A strict-correlation bound on the ground state of three electrons hopping on 5 sites of a triangular lattice

A finite lattice model has three spin-½ electrons, at most two per site. Along two unit vectors at 60°, the sites are A (0,0), B (1,0), C (0,1), D (1,1), E (2,1):

  A B
   C D E

The Coulomb pair energy 100/r is rounded to w = 100, 58, 50, 38 at squared distances r² = 1, 3, 4, 7. A pair on one site has w = 150. A neutralizing background, −(3/5)Σ_j w_ij, gives the rounded site energies v = A −268, B −305, C −300, D −305, E −238. With n_i counting the particles on site i, the Hamiltonian is Ĥ = T + Σ v_i n_i + W, where W is the total repulsion and T hops with amplitude −t = −10 along the bonds AB, AC, BC, BD, CD, DE. E₀ is its lowest eigenvalue.

Bounds are rounded outwards (lower ones down, upper ones up). Gaps come from the printed numbers.

The pair energies are
    A   B   C   D   E
A 150 100 100  58  38
B     150 100 100  58
C         150 100  50
D             150 100
E                 150

Upper bounds. Without hopping, the best configuration (list of occupied sites) is BCE, with repulsion 100 + 58 + 50 = 208 and site energy −843, so E₀ ≤ −635. A trial vector from diagonalizing 50 states of least |S_z| gives E₀ ≤ −667.74, with ⟨n⟩ = A 0.48, B 0.68, C 0.69, D 0.39, E 0.75 (rounding makes them total 2.99). Gaps are relative to the 32.74 that hopping gains.

Lower bounds. For any potential u, Ĥ = (T + Σ (v_i + u_i) n_i) + (W − Σ u_i n_i). The first part describes free fermions, and is at least the sum of its lowest filled levels, which are rounded down here. The second is classical, and is at least its minimum over the 30 configurations.
1. Take u = 0. The filled levels sum to −2·326.13 − 297.82 = −950.08. The classical minimum is 188, at ACE. So E₀ ≥ −762.08 (gap 288%).
2. Take u = −v, which leaves bare hopping. The filled levels sum to −2·26.42 − 7.24 = −60.08. The classical minimum is 208 − 843 = −635, at BCE. So E₀ ≥ −695.08 (gap 84%).
3. Take the mean field of the trial occupations, Σ_{j≠i} w_ij ⟨n_j⟩ + 75⟨n_i⟩, rounded and shifted: u = (37, 64, 57, 82, 0). The filled levels sum to −2·263.62 − 241.87 = −769.11. The classical minimum is 266 − 201 = 65, at ADD. So E₀ ≥ −704.11 (gap 111%).
4. Maximize over u, which is Kohn–Sham theory with the strictly correlated functional, and round: u = (38, 63, 59, 71, 0). The filled levels sum to −2·264.70 − 243.49 = −772.89. The classical minimum is 258 − 172 = 86, at ABD (tied with ADD and BCE). So E₀ ≥ −686.89 (gap 58%).

Before u is rounded, mixtures of the free ground states and of the classical minima share one density, A 0.31, B 0.73, C 0.69, D 0.57, E 0.69 (uncertified; rounding makes them total 2.99). The determinant of the filled levels is itself a trial state, with energy at most −655.9. The gap of 19.15 has two sources: the trial vector lies 7.32 above step 4's sum of levels and 11.83 above its classical minimum. Eight of the vector's likeliest configurations are
configuration | repulsion W | Σu | W − Σu above its minimum | probability
BCE | 100 + 58 + 50 = 208 | 122 | 0 | 0.313
ACE | 100 + 38 + 50 = 188 | 97 | 5 | 0.127
ABE | 100 + 38 + 58 = 196 | 101 | 9 | 0.115
ABD | 100 + 58 + 100 = 258 | 172 | 0 | 0.071
ACD | 100 + 58 + 100 = 258 | 168 | 4 | 0.060
BCD | 100 + 100 + 100 = 300 | 193 | 21 | 0.058
ADE | 58 + 38 + 100 = 196 | 109 | 1 | 0.052
CCE | 150 + 50 + 50 = 250 | 118 | 46 | 0.042

Changing the hopping, with u optimized anew and each gap relative to that hopping's gain:
t | E₀ ≥, with u = 0 | E₀ ≥, best u | E₀ ≤ | gap
2 | −731.4 | −642.27 | −636.27 | 472%
5 | −741.5 | −658.07 | −644.22 | 150%
10 | −762.1 | −686.89 | −667.74 | 58%
20 | −811.0 | −746.03 | −723.17 | 26%
50 | −979.1 | −925.37 | −899.34 | 9.8%
200 | −1871.6 | −1825.82 | −1797.45 | 2.4%